Bounding an observable with 2-RDM conditions: 6 electrons in 5 orbitals of vinyl chloride with its C2–H6 bond stretched to 1.25 Å

Vinyl chloride (C₂H₃Cl, SMILES C=CCl, with its heavy atoms numbered from the left), with its C2–H6 bond stretched from 1.08 to 1.25 Å. Bond lengths in Å: C1–C2 1.32. We keep 6 electrons in 5 localized RHF/6-31G orbitals, and freeze the other 26. Filled in the mean field: 1 = σ(C2–H6), 2 = p(Cl), 3 = π(C1–C2). Empty: 4 = π*(C1–C2), 5 = σ*(C2–H6).

H = Σ h_pq E_pq + ½ Σ (pq|rs)(E_pq E_rs − δ_qr E_ps), where E_pq = a_p†a_q + b_p†b_q, and a and b annihilate up and down electrons. Our bounds are for this finite model, defined by these rounded integrals, with h_pq = h_qp, (pq|rs) = (qp|rs) = (rs|pq) and all others zero. All energies are in millihartree.
h11 = −2490, h22 = −1918, h33 = −2050, h44 = −1776, h55 = −1771, h15 = −236, h23 = −101, h24 = 37, h34 = 292
(11|11) = 643, (11|22) = 235, (11|33) = 366, (11|44) = 381, (11|55) = 608, (22|22) = 520, (22|33) = 232, (22|44) = 242, (22|55) = 232, (33|33) = 458, (33|44) = 466, (33|55) = 360, (44|44) = 495, (44|55) = 376, (55|55) = 622
(12|12) = 1, (13|13) = 20, (14|14) = 26, (15|15) = 161, (23|23) = 4, (24|24) = 14, (25|25) = 1, (34|34) = 141, (35|35) = 13, (45|45) = 18
(11|15) = 17, (11|23) = 15, (11|24) = −20, (11|34) = −111, (22|15) = 33, (22|23) = 8, (22|24) = 46, (22|34) = −42, (33|15) = 83, (33|24) = −34, (33|34) = −8, (44|15) = 93, (44|23) = −1, (44|24) = −35, (44|34) = −2, (55|15) = −8, (55|23) = 14, (55|24) = −19, (55|34) = −107
(12|13) = 2, (12|14) = −3, (12|35) = 2, (12|45) = −2, (13|14) = −22, (13|25) = 1, (13|35) = 14, (13|45) = −17, (14|25) = −1, (14|35) = −16, (14|45) = 19, (15|23) = 5, (15|24) = −7, (15|34) = −42, (23|34) = −20, (24|34) = −7, (25|35) = 1, (25|45) = −1, (35|45) = −15

We want two-sided bounds on A = n4, the number of electrons in π*(C1–C2), in the lowest singlet. Which conditions matter for it? The variational 2-RDM (two-electron reduced density matrix) lower bound, or bootstrap, is a semidefinite program. Its unknowns are the one- and two-body moments (expectation values), and it minimizes ⟨H⟩ under conditions that the true state meets. The moments that it finds, the minimizer, need not be those of any state. They can be taken real, and averaged over spin rotations and the changes of orbitals' signs that leave H unchanged. We start with the sum rules ⟨N⟩ = 6, ⟨E_pq N⟩ = 6⟨E_pq⟩ and ⟨S²⟩ = 0, and with ⟨O†O⟩ ≥ 0 for every O that removes two electrons (the P condition), adds two (Q) or moves one (G). To bound A, we minimize ⟨A⟩ or ⟨−A⟩ instead, with the ceiling ⟨H⟩ ≤ −8065.02, which is just above the energy of CI in the configurations 22200, 22020, 02202, 12111, 21120, 02022, 02220 and 21210. We build several such CI states with the help of the exact eigenvector, and pick one with a small error. At each step we try further conditions, going on to larger ones, up to a limit, if none gains much. We shortlist them by their results, and from that list keep the cheapest that narrows the range at least three quarters as much as the best. Tables also give the gain in the energy bound.

For orbital 1, say, α1 = a1†a1, β1 = b1†b1, α1′ = 1 − α1, n1 = E11, m1 = 2 − n1, S1 is its spin, and z1 and s1 project on zero and single occupation. A configuration lists the number of electrons in each orbital. We compare with a trial state, here the lowest singlet eigenvector, at −8065.375. Its main configurations, with their weights rounded down, are 22200 94.1%, 22020 4.0%, 02202 1.1%, 12111 0.32%, 21120 0.11%, 02022 0.06%. Numbers are computed in floating point unless they are called proved. Proved bounds are rounded outwards. Unproved energies and gains can be off by 1 in their last digit, as we round them so that they add up. Working uses the printed numbers, an expectation value given without working uses the unrounded moments, and a 0 may be a small number rounded.

The trial state has ⟨A⟩ = 0.0894. Adding λA to H, made Hermitian, would change its energy by λ⟨A⟩ − ½χλ² to second order, with χ = 0.485 per hartree. So actual states with a small extra energy g can shift ⟨A⟩ by about √(2χg). P, Q and G bound the energy by −8067.486, which is g = 2.466 below the ceiling, and that suggests a range of ±0.0489. Diagonalizing H + λA for all λ shows that actual singlet states within that g shift it by −0.0423 and +0.0554 at most.

Step 1. The range is 0.0491 to 0.1472, a width of 0.0981. We always look at the end that is further from the trial state's value. Here that is the upper end, the minimizer of ⟨−A⟩. We show a few of the moments, rounded, in units of 10⁻⁴. We mostly pick ones that differ a lot from the trial state's, or that A or a test below depends on.
moment | meaning | trial state | minimizer
m3 | holes in π(C1–C2) | 876 | 1442
n4 | electrons in π*(C1–C2) | 894 | 1472
z1 | σ(C2–H6) empty | 128 | 157
m1m3 | holes in σ(C2–H6) times holes in π(C1–C2) | 58 | 194
m3n4 | holes in π(C1–C2) times electrons in π*(C1–C2) | 1717 | 2880
S1·S5 | spin correlation of σ(C2–H6) and σ*(C2–H6) | −5 | −3
E43² | a pair from π(C1–C2) to π*(C1–C2) | −3979 | −5086
Against the trial state, the minimizer changes the terms of H that move no electrons by +21.59. Among the others, it saves most on moving a pair from π(C1–C2) to π*(C1–C2) (−15.61).
With K = n4 + n5 electrons excited, ⟨K(K − 1)⟩/⟨K⟩ would be 1 for double excitations alone. It is 1.04 in the trial state and 1.22 in the minimizer, whose excitations come in larger bunches.

To find the numbered tests, we scan thousands of simple inequalities at the minimizer, and pick a few that it breaks, favouring short ones with a large estimated gain.

(1) The spin of σ(C2–H6) can't pair fully with π(C1–C2) and σ*(C2–H6) at once. They have spin j ≤ 1, and its product with a spin ½ is at least −(j + 1)/2. So S1·(S3 + S5) ≥ −s1.
⟨s1 + S1·S3 + S1·S5⟩ = 5 + (−4) + (−3) = −2, which is impossible. The trial state gives 5.

Erdahl's T2 condition is ⟨O†O + OO†⟩ ≥ 0 for any sum O of products of a creator followed by two annihilators. The three-body terms cancel.
(2) This tests the amplitude for moving two electrons from σ(C2–H6) and π*(C1–C2) to π(C1–C2) and σ*(C2–H6) with the T2 operators u = a3†a1a5, v = b4†a5b5 and w = b1†b3a5, writing (u,v) for ⟨u†v + vu†⟩.
(u,u) = ⟨α1α3′α5 + α1′α3α5′⟩ = ⟨α1′ − α1′α3′ − α1′α5 + α3′α5⟩ = 160 − 47 − 160 + 47 = 0
(v,v) = ⟨β4′α5β5 + β4α5′β5′⟩ = ⟨β4 − β4α5 − β4β5 + α5β5⟩ = 736 − 51 − 49 + 157 = 793
(w,w) = ⟨β1′β3α5 + β1β3′α5′⟩ = ⟨β3′ − β1′β3′ + β1′α5 − β3′α5⟩ = 721 − 47 + 158 − 49 = 783
(u,v) = ⟨−a3†b5†b4a1⟩ = −130
(u,w) = ⟨a3†b3†b1a1⟩ = 56
(v,w) = ⟨−b1†b5†b4b3⟩ = 0
For O = 12u + 2v − w, (O,O) = 144(0) + 4(793) + 783 + 48(−130) − 24(56) − 4(0) = −3629, which is impossible. The trial state gives 293.

T1 is like T2, but for products of three annihilators.
(3) This tests the amplitude for moving two electrons from σ(C2–H6) and π*(C1–C2) to π(C1–C2) and σ*(C2–H6) with the T1 operators u = a1b3a5, v = a3b3a4 and w = a1b1a4.
(u,u) = ⟨α1β3α5 + α1′β3′α5′⟩ = ⟨α5 + α1′β3′ − α1′α5 − β3′α5⟩ = 160 + 50 − 160 − 49 = 1
(v,v) = ⟨α3β3α4 + α3′β3′α4′⟩ = ⟨α4 + α3′β3′ − α3′α4 − β3′α4⟩ = 736 + 707 − 721 − 719 = 3
(w,w) = ⟨α1β1α4 + α1′β1′α4′⟩ = ⟨α4 + α1′β1′ − α1′α4 − β1′α4⟩ = 736 + 157 − 49 − 51 = 793
(u,v) = ⟨a1†a5†a4a3⟩ = 0
(u,w) = ⟨a5†b3†b1a4⟩ = 130
(v,w) = ⟨a3†b3†b1a1⟩ = 56
For O = 5u + 2v − w, (O,O) = 25(1) + 4(3) + 793 + 20(0) − 10(130) − 4(56) = −694, which is impossible. The trial state gives 49.

T2′ extends T2 by letting each of its two squares add its own single annihilators, on any of the same orbitals, to O. Braces limit O to some orbitals. Three sets in braces give the orbitals for each of O's three factors. The Brillouin conditions are ⟨[H, E_pq]⟩ = 0, which holds in any eigenstate.
A condition's cost is its number of Lagrange multipliers: one for an equation or inequality, and r(r + 1)/2 for each spin block with r rows, which makes 1000 for P, Q and G.
To search for good orbitals for a type of condition, we estimate the gains of many choices for the end that we look at, solve with up to three of the most promising, and list the best for that end. Other candidates may just take the orbitals of a numbered test. In all we solve with 11 conditions, and list 9.
condition | cost | energy gain | least ⟨A⟩ | greatest ⟨A⟩ | width
(1) alone | 1 | 0.047 | 0.0497 | 0.1470 | 0.0973
(2) alone | 1 | 1.463 | 0.0615 | 0.1258 | 0.0643
(3) alone | 1 | 0.801 | 0.0546 | 0.1358 | 0.0812
(3) with any coefficients | 6 | 1.165 | 0.0589 | 0.1312 | 0.0723
(2) with any coefficients | 6 | 1.463 | 0.0617 | 0.1255 | 0.0638
Brillouin conditions | 10 | 0.000 | 0.0492 | 0.1472 | 0.0980
T2′ on {1}†{1}{4} | 22 | 0.027 | 0.0495 | 0.1472 | 0.0977
T1 on {1,4,5} | 37 | 0.410 | 0.0520 | 0.1417 | 0.0897
T2 on {1,3}†{1}{4,5} | 46 | 0.826 | 0.0564 | 0.1371 | 0.0807
The Brillouin conditions close 0% of the energy gap, and under 1% of the range. We keep (2) alone.

Step 2. We look at the upper end, the minimizer of ⟨−A⟩.
moment | meaning | trial state | minimizer
m3 | holes in π(C1–C2) | 876 | 1220
n4 | electrons in π*(C1–C2) | 894 | 1258
m3n4 | holes in π(C1–C2) times electrons in π*(C1–C2) | 1717 | 2414
E43² | a pair from π(C1–C2) to π*(C1–C2) | −3979 | −4673
E13E54 | electrons from π(C1–C2) to σ(C2–H6) and from π*(C1–C2) to σ*(C2–H6) | 23 | 36

(4) This tests the amplitude for moving two electrons from σ(C2–H6) and π*(C1–C2) to π(C1–C2) and σ*(C2–H6) with the T1 operators u = a3b4a5, v = a1a5b5 and w = a1a4b4.
(u,u) = ⟨α3β4α5 + α3′β4′α5′⟩ = ⟨α3′ − α3′β4 − α3′α5 + β4α5⟩ = 610 − 602 − 15 + 27 = 20
(v,v) = ⟨α1α5β5 + α1′α5′β5′⟩ = ⟨α1′ − α1′α5 − α1′β5 + α5β5⟩ = 151 − 140 − 135 + 128 = 4
(w,w) = ⟨α1α4β4 + α1′α4′β4′⟩ = ⟨α1′ − α1′α4 − α1′β4 + α4β4⟩ = 151 − 22 − 24 + 610 = 715
(u,v) = ⟨−a1†b5†b4a3⟩ = −11
(u,w) = ⟨−a3†a5†a4a1⟩ = −118
(v,w) = ⟨a5†b5†b4a4⟩ = 15
For O = 8u + 6v + w, (O,O) = 64(20) + 36(4) + 715 + 96(−11) + 16(−118) + 12(15) = −625, which is impossible. The trial state gives 61.

Doublet or quartet limits O to that spin. We can ask that a few orbitals have a positive reduced density matrix, with only the electron numbers and spins that the other orbitals can complete. Its higher moments are new unknowns, shared with any other condition on those orbitals.
We solve with 20 conditions, and list 10.
condition | cost | energy gain | least ⟨A⟩ | greatest ⟨A⟩ | width
(4) with any coefficients | 6 | 0.047 | 0.0627 | 0.1250 | 0.0623
Brillouin conditions | 10 | 0.000 | 0.0616 | 0.1258 | 0.0642
T2 on {2,3,4}†{1}{5} | 27 | 0.000 | 0.0618 | 0.1257 | 0.0639
quartet T2 on {1,4,5} | 45 | 0.012 | 0.0621 | 0.1253 | 0.0632
quartet T2 on {1,2,3,4,5}†{1,5}{4,5} | 120 | 0.163 | 0.0648 | 0.1228 | 0.0580
(4) for every choice of orbitals | 120 | 0.046 | 0.0627 | 0.1250 | 0.0623
density matrices of {1,3,4} and {1,4,5} | 182 | 0.060 | 0.0632 | 0.1247 | 0.0615
T1 on {1,3,4,5} | 220 | 0.375 | 0.0668 | 0.1162 | 0.0494
T2′ on {1,3,4}†{5}{1,3,5} | 297 | 0.077 | 0.0632 | 0.1240 | 0.0608
quartet T2 on {1,3,4,5} | 300 | 0.377 | 0.0670 | 0.1165 | 0.0495
We keep T1 on {1,3,4,5}.

For comparison, we add whole conditions to P, Q and G in place of ours.
condition | cost | energy gap | width | width with the Brillouin conditions too
all of T1 | 875 | 0.109 | 0.0424 | 0.0424
all of T2′ | 10455 | 0.011 | 0.0377 | 0.0377

For the conditions that we kept, the Lagrange multipliers write A and −A as constants plus terms with nonnegative expectation values (sum-of-squares certificates, too long to print). Rounding them and the trial state, checking in exact arithmetic and rounding the result outwards proves 0.0667 ≤ ⟨A⟩ ≤ 0.1162.